Ising square-lattice fragment of six spins with a mode that reaches three spins

With Pauli matrices X, Y, Z, and no cut-off on the quanta, whose energy is the unit,
H = h + a†a + gV(a + a†), g = 0.6,
h = X₁ + X₂ + X₃ + X₄ + X₅ + X₆ − 0.5(Z₁Z₂ + Z₂Z₃ + Z₃Z₄ + Z₃Z₆ + Z₄Z₅ + Z₅Z₆),
V = Z₁ + Z₂ + Z₆.
Enclose the lowest energy E.

Bounds are rounded outwards (lower ones down, upper ones up). Gaps come from the printed numbers.

h has the lowest level −6.402. With |A|² = A†A, dropping |a + gV|² leaves h − 0.36V² ≥ −8.408, where
V² = 3 + 2(Z₁Z₂ + Z₁Z₆ + Z₂Z₆).
The bound ignores the commutators
C = [h, V] = −2i(Y₁ + Y₂ + Y₆),
D = [V, C] = −4(X₁ + X₂ + X₆),
C†C = 12 + 8(Y₁Y₂ + Y₁Y₆ + Y₂Y₆).

Eigenstates have ⟨[H, Va]⟩ = ⟨(C − V)a − gV²⟩ = 0. Adding cg times this and its adjoint turns the square into |a + g(1 − c)V − gcC|², and leaves h − g²[(1 + c²)V² − c(1 − c)D + c²C†C]. Its lowest level, a lower bound on E for any c, is at least −8.298 at c = 0.05, −8.233 at 0.1, −8.215 at 0.15, −8.245 at 0.2 and −8.372 at 0.25 (near the best of eleven values tried, 30 ms in all). For c = 0.15 the operator is
h − 0.3681V² + 0.0459D − 0.0081C†C = −1.2015 + 0.8164(X₁ + X₂ + X₆) + X₃ + X₄ + X₅ − 0.0648(Y₁Y₂ + Y₁Y₆ + Y₂Y₆) − 1.2362Z₁Z₂ − 0.7362(Z₁Z₆ + Z₂Z₆) − 0.5(Z₂Z₃ + Z₃Z₄ + Z₃Z₆ + Z₄Z₅ + Z₅Z₆).

The adiabatic bound works with the coordinate q = (a + a†)/2 instead. The zero-point energy of an oscillator of frequency κ gives a†a ≥ (1 − κ²)q² − (1 − κ)/2, and what is left can be minimized at each q. The lowest level of h + 1.2qV is concave in q, so it lies above its chords, and its slope is at most 3.6 in size. At q = 0, ±0.4, …, ±2.4 it is at least −6.402, −6.957, −8.036, −9.278, −10.592, −11.944, −13.32. With κ = 0.1 the worst piece is −5.184 − 3.38q + 0.99q² − 0.45, at q ≈ 1.707, so E ≥ −8.519. A finer and wider grid gives −8.516 at κ = 0.1, and a coherent state at q = 1.7 gives E ≤ −8.036.

Ritz gives −6.953 with 1 quantum, −7.334 with 2, −7.810 with 4, −8.054 with 8 and −8.0662217 with 16. From below, E ≥ x if every 64×64 pivot Fₙ = h + n − x − (n + 1)g²VFₙ₊₁⁻¹V is positive, where a completed square shows Fₙ ≥ n/2 for large n. With that and Ritz at 28 quanta, E is in [−8.0662220, −8.0662219] (0.2 s). Relative to the shift from h's level (≈ 1.66) the gaps are 21% (square), 9.0% (commutator) and 27% (adiabatic).

uncertified means | h | V² | D | C†C
lowest level at c = 0 | −5.85 | 7.11 | 7.40 | 6.14
at c = 0.15 | −5.57 | 7.77 | 5.89 | 7.02
Ritz state, with ⟨a†a⟩ ≈ 2.7 | −5.27 | 8.09 | 4.56 | 11.79

As g varies, with the lower bounds on the left:
g | square | commutator (c) | adiabatic (κ) | E | coherent state
0.15 | −6.491 | −6.463 (0.25) | −6.477 (0.85) | [−6.441, −6.440] | −6.401
0.3 | −6.786 | −6.678 (0.25) | −6.728 (0.5) | [−6.587, −6.586] | −6.406
0.45 | −7.380 | −7.188 (0.2) | −7.354 (0.2) | [−7.011, −7.010] | −6.899
0.6 | −8.408 | −8.215 (0.15) | −8.516 (0.1) | [−8.067, −8.066] | −8.036
0.9 | −11.998 | −11.901 (0.05) | −12.317 (0.05) | [−11.831, −11.830] | −11.821
1.2 | −17.477 | −17.421 (0.03) | −17.883 (0) | [−17.386, −17.385] | −17.376